A moment hierarchy for spins 1/2 on a polyhedron of 4 triangles, 4 quadrilaterals and 12 pentagons

All 26 sites have spin s = 1/2. H = Σ J Sᵢ·Sⱼ over 44 bonds:
J = 1 on the path 1–2–…–26, 1–21, 1–22, 2–19, 3–18, 3–23, 4–6, 5–24, 7–18, 7–25, 8–17, 9–11, 10–25, 12–17, 12–26, 13–20, 14–16, 15–19, 20–26, 23–26
It has 6.7×10⁷ states and 8 site symmetries. Enclose its ground-state energy E₀.

Bounds are rounded outwards (lower ones down, upper ones up). Gaps and percentages come from the printed bounds.

Luttinger–Tisza. As a matrix, J + diag(μ) ⪰ 0 for μ = 1.79 on {1,5,9,14}, 2.62 on {2,8,13,24}, 3.27 on {3,7,12,17,19,20,23,25}, 1.53 on {4,6,10,11,15,16,21,22} and 3.64 on {18,26}. Then H + ½Σ μSᵢ² is a sum of squares, and E₀ ≥ −½Σ μ s(s+1) = −½(4×1.79×0.75 + 4×2.62×0.75 + 8×3.27×0.75 + 8×1.53×0.75 + 2×3.64×0.75) ≥ −23.745. With s² instead, unentangled states have ⟨H⟩ ≥ −7.915.

Or split H into solvable pieces and their symmetry images, and add up the minima. S(A) sums the spins on the sites A:
  0.5 S₃·S(2,4,18,23) ≥ −0.5×(1/2)×(2 + 1) = −0.75 [8 images]
  0.5 S(1,21,22)² ≥ 0.5×(1/2)×(3/2) = 0.375; likewise S(4,5,6)², S(9,10,11)² and S(14,15,16)²
  0.5 S₂·S(1,3) ≥ −0.5×(1/2)×(1 + 1) = −0.5 [8 images]
  0.5 S₃·S(4,18) ≥ −0.5×(1/2)×(1 + 1) = −0.5 [8 images]
Pairs in several pieces get their full J: 2×0.5 = 1 on 1–2, 2–3, 3–4, 3–18, 3–23 (and pairs equivalent by symmetry). Subtract the squares' s(s+1) terms, 6×0.75 = 4.5. So E₀ ≥ −8×0.75 + 4×0.375 − 8×0.5 − 8×0.5 − 4.5 = −17. Luttinger–Tisza's optimum would make 0.5 S₃·S(2,4,18,23) ≈ −1.22, below its minimum.

Singlets on 1–22, 2–3, 4–6, 5–24, 7–25, 8–17, 9–10, 11–12, 13–14, 15–16, 18–19, 20–21, 23–26 give E₀ ≤ −13×0.75 = −9.75.

Matrix-product states of spin 0 keeping 10, 30, 100 and 300 multiplets (11 s) certify E₀ ≤ −12.635, −12.820, −12.887 and −12.901. From below, minimize ⟨H⟩ over moments that obey ⟨O†O⟩ ≥ 0 for O in a growing span of operators, and two commutator conditions that any ground state meets. Quadratics are Sᵢ·Sⱼ, Sᵢ×Sⱼ and the symmetric traceless tensors SᵢᵃSⱼᵇ. Gaps are relative to the best trial energy, −12.901:
  the identity and the 26 spins, which is Luttinger–Tisza with the best μ (52 moments, <0.1 s): E₀ ≥ −23.679, gap 84%
  + quadratics on the 44 bonds (400 moments, 0.3 s): E₀ ≥ −14.523, gap 13%
  + ⟨[H, Sᵢ·Sⱼ×Sₖ]⟩ = 0 on connected sites, where it needs no new moments (400 moments, 0.2 s): E₀ ≥ −14.473, gap 12%
  + ⟨[O†, [H, O]]⟩ ≥ 0 on bonds (417 moments, 0.4 s): E₀ ≥ −14.227, gap 10%
So −0.5472 ≤ E₀/26 ≤ −0.4961. Entanglement gains at least −7.915 + 12.901 = 4.986, and the enclosure's width, 1.326, is 27% of that.

The quadratics gain 9.156 in reaching −14.523. That bound barely changes without Sᵢ·Sⱼ, falls to −16.474 (21% of the gain lost) without Sᵢ×Sⱼ and barely changes without the tensors.

Uncertified mean ⟨Sᵢ·Sⱼ⟩ in the last relaxation (trial state in brackets), for 64 of the 325 pairs:
  distance 1: −0.492 (−0.391) on 4 pairs like 1–2, −0.202 (−0.207) on 8 pairs like 1–21, −0.313 (−0.340) on 8 pairs like 2–3, −0.403 (−0.326) on 8 pairs like 3–4, −0.334 (−0.304) on 8 pairs like 3–18, −0.255 (−0.209) on 4 pairs like 3–23, −0.306 (−0.270) on 4 pairs like 4–6
  distance 2: 0.113 (0.123) on 8 pairs like 1–3
  distance 3: −0.160 (−0.133) on 8 pairs like 1–4
  distance 4: 0.152 (0.023) on 4 pairs like 1–5
The pieces' gap of 32% arises as the trial state's unrounded correlations give 0.5 S₃·S(2,4,18,23) ≈ −0.59 against −0.75, 0.5 S(1,21,22)² ≈ 0.44 against 0.375, 0.5 S₂·S(1,3) ≈ −0.37 against −0.5 and 0.5 S₃·S(4,18) ≈ −0.32 against −0.5.

With ⟨H⟩ at most the trial energy, quadratics and commutators certify that in any ground state ⟨Sᵢ·Sⱼ⟩, averaged over the 8 pairs like 1–21, is in [−0.493, 0.066], which leaves its sign open. Likewise S(S+1) ≤ 30.7, so the total spin is at most 5.